Moment hierarchy for the spin-5/2 Heisenberg model on the maple-leaf lattice, J = (0.8, 1, 0.5)

Spins 5/2 sit on the infinite maple-leaf lattice (3⁴.6). Its 2D cell has six sites (A1 to A6), and A4(0,−1) is A4 shifted by (0,−1) cells. Each cell's 15 bonds form three symmetry classes:
class 1, J₁ = 0.8: A1–A2, A1–A5, A2–A5, A3–A4, A3–A6, A4–A6 (making triangles)
class 2, J₂ = 1: A1–A4(0,−1), A2–A6, A3–A5(−1,0) (making dimers)
class 3, J₃ = 0.5: A1–A3(1,0), A1–A6(0,−1), A2–A3, A2–A4(0,−1), A4–A5(−1,0), A5–A6 (making hexagons)
H = Σ J Sᵢ·Sⱼ counts each bond once, with ħ = 1. Bound the ground-state energy per site, e.

Bounds and proved ranges are rounded outwards (lower ends down, upper ends up), and a tiny safety margin can shift even round values. Gaps and percentages come from the printed numbers.

Let c₁, c₂, c₃ be the means of ⟨S·S⟩ over each class. Then e = 0.8 c₁ + 0.5 c₂ + 0.5 c₃. Adding angular momenta shows c₁ + c₂ + c₃ ≥ −51/4 on a triangle (A1, A5, A3(1,0)) and 3c₁ ≥ −51/4 on a triangle (A1, A2, A5). Multiplying by 0.5 and 0.1 and summing gives e ≥ −7.6500.

Any state bounds e from above. These repeat a unit along the given cell vectors, perhaps with commuting or disjoint gates on top, so that interval arithmetic can evaluate them on the infinite lattice.
optimized unit | repeated by | e ≤
18 unentangled spins | (1,2) (1,−1) | −5.625 + 10⁻⁶
18 spins with 45 commuting gates exp(−iθSᶻSᶻ), one a bond, in local axes | (1,2) (1,−1) | −6.1194
three 6-site clusters | (1,2) (1,−1) | −6.0569
three 6-site clusters joined by six 2-site gates | (1,2) (1,−1) | −6.1499

The matrix ⟨P†Q⟩ over any list of operators is positive semidefinite in every state. A ground state averaged over symmetries keeps its energy, so entries can be equated under translations and 6 point operations, and many vanish or coincide by spin symmetries and time reversal. Optimizing over the remaining entries, or moments, is a semidefinite program, whose dual certificate is verified in interval arithmetic. The list is centred on A1, with 1 included, and reach is the sum of an operator's sites' distances from the centre, in bonds. For example, with A1, A2, A4(0,−1) as sites 0 to 2, the matrix's real part, summed over components, includes
P \ Q | S₀ | S₁ | S₂ | iS₀×S₁ | iS₀×S₂
S₀ | 35/4 | c₁ | c₂ | −c₁ | −c₂
S₁ | c₁ | 35/4 | c₃ | c₁ | 0
S₂ | c₂ | c₃ | 35/4 | 0 | c₂
iS₀×S₁ | −c₁ | c₁ | 0 | 1225/16 − c₁ − ⟨(S₀·S₁)²⟩ | (35/4)c₃ − Re⟨(S₀·S₁)(S₀·S₂)⟩
iS₀×S₂ | −c₂ | 0 | c₂ | (35/4)c₃ − Re⟨(S₀·S₁)(S₀·S₂)⟩ | 1225/16 − c₂ − ⟨(S₀·S₂)²⟩

rung | operators added (how many) | moments | e ≥ | relative gap to −6.1499 | uncertified c₁, c₂, c₃ | seconds
1 | Sᵢ to reach 1 (6) | 8 | −7.8751 | 28% | −4.38, −4.37, −4.38 | <0.1
2 | Sᵢ to reach 3 (30) | 59 | −7.8751 | 28% | −4.38, −4.37, −4.38 | <0.1
3 | Sᵢ·Sⱼ on bonds to reach 4 (27) | 174 | −7.8751 | 28% | −4.38, −4.38, −4.37 | <0.1
4 | Sᵢ×Sⱼ on bonds to reach 4 (27) | 372 | −6.5855 | 7.1% | −3.60, −4.41, −3.00 | 0.1
5 | rank-2 SᵢSⱼ on bonds to reach 4 (27) | 372 | −6.5855 | 7.1% | −3.60, −4.41, −3.00 | 0.1
6 | products of spins two steps apart to reach 2 (45) | 872 | −6.4970 | 5.6% | −3.52, −4.42, −2.94 | 0.5
7 | three-spin products to reach 2 (40) | 1183 | −6.4439 | 4.8% | −3.52, −4.31, −2.94 | 0.9
8 | Sᵢ to reach 5 (73); Sᵢ·Sⱼ on bonds to reach 6 (60); Sᵢ×Sⱼ on bonds to reach 7 (90); rank-2 SᵢSⱼ on bonds to reach 6 (60); products of spins two steps apart to reach 4 (159); three-spin products to reach 3 (100) | 6898 | −6.3845 | 3.8% | −3.50, −4.30, −2.87 | 85
Rank 2 is the symmetric traceless part of the tensor product, and pairs two steps apart get all three products. Three-spin products live on connected triples, as Sᵢ(Sⱼ·Sₖ) and Sᵢ·(Sⱼ×Sₖ). The levels of a triangle require c₁ + c₂ + c₃ ≥ −12.75, but rungs 1, 2 and 3 have −13.13, −13.13 and −13.13. Rung 4 has −11.01. Here and below, a list inherits the bound of any list that it contains, where that is higher than its own solve gave.

Starting from rung 7's −6.4439, each group of operators is either dropped or extended by one shell, and the extensions' gains were used to choose rung 8:
operators | e ≥ if dropped | next reach (how many) | moments | e ≥ if extended
Sᵢ | −6.5527 | 4 (49) | 1651 | −6.4347
Sᵢ·Sⱼ on bonds | −6.4747 | 5 (48) | 1411 | −6.4395
Sᵢ×Sⱼ on bonds | −6.5284 | 5 (48) | 1639 | −6.4328
rank-2 SᵢSⱼ on bonds | −6.4439 | 5 (48) | 1867 | −6.4439
products of spins two steps apart | −6.4867 | 3 (81) | 1561 | −6.4361
three-spin products | −6.4970 | 3 (100) | 2400 | −6.4227
Dropping Sᵢ costs most, 0.1088 or 37% of that rung's gap. Of the extensions that were run, that of three-spin products gains most, 0.0212 or 7.2% of that rung's gap.

Rung 8 raises the −7.6500 worked out above to −6.3845, with a separate certificate that isn't printed. So −6.3845 ≤ e ≤ −6.1499, which is 0.5249 to 0.7595 below the unentangled state's −5.625. Minimizing and maximizing a mean under rung 7 and e ≤ −6.1499 bounds it too.
symmetry-averaged mean | rung 8, uncertified | best trial state | proved range
c₁ | −3.501 | −3.312 | −4.009 to −2.257
c₂ | −4.296 | −4.338 | −6.784 to −1.275
c₃ | −2.872 | −2.663 | −5.375 to −0.060 (valid, but the solve stopped short)
S·S on A1–A6 (2 steps) | 5.487 | not run | 2.378 to 6.228
S·S on A1–A2(1,0) (2 steps) | 4.923 | not run | −2.021 to 6.215
S·S on A1–A4(1,−1) (3 steps) | −2.230 | not run | ≥ −6.548
S·S on A1–A4 (3 steps) | −2.490 | not run | not run
S·S on A1–A3(1,1) (4 steps) | 4.902 | not run | not run

At other values of the spin S, rung 7 and a state with commuting gates, its repeating unit and angles chosen afresh for each row, give these bounds, beside the rung's uncertified means, all divided by S²:
S | e/S² ≥ | e/S² ≤ | relative gap | c₁ | c₂ | c₃ | S·S on A1–A6
1/2 | −1.6297 | −1.4999 | 8.7% | −0.82 | −1.75 | −0.20 | 0.59
1 | −1.2615 | −1.1018 | 14% | −0.66 | −1.08 | −0.39 | 0.70
3/2 | −1.1294 | −1.0329 | 9.3% | −0.61 | −0.85 | −0.44 | 0.80
2 | −1.0671 | −0.9991 | 6.8% | −0.58 | −0.75 | −0.46 | 0.85
3 | −1.0077 | −0.9657 | 4.3% | −0.55 | −0.65 | −0.48 | 0.91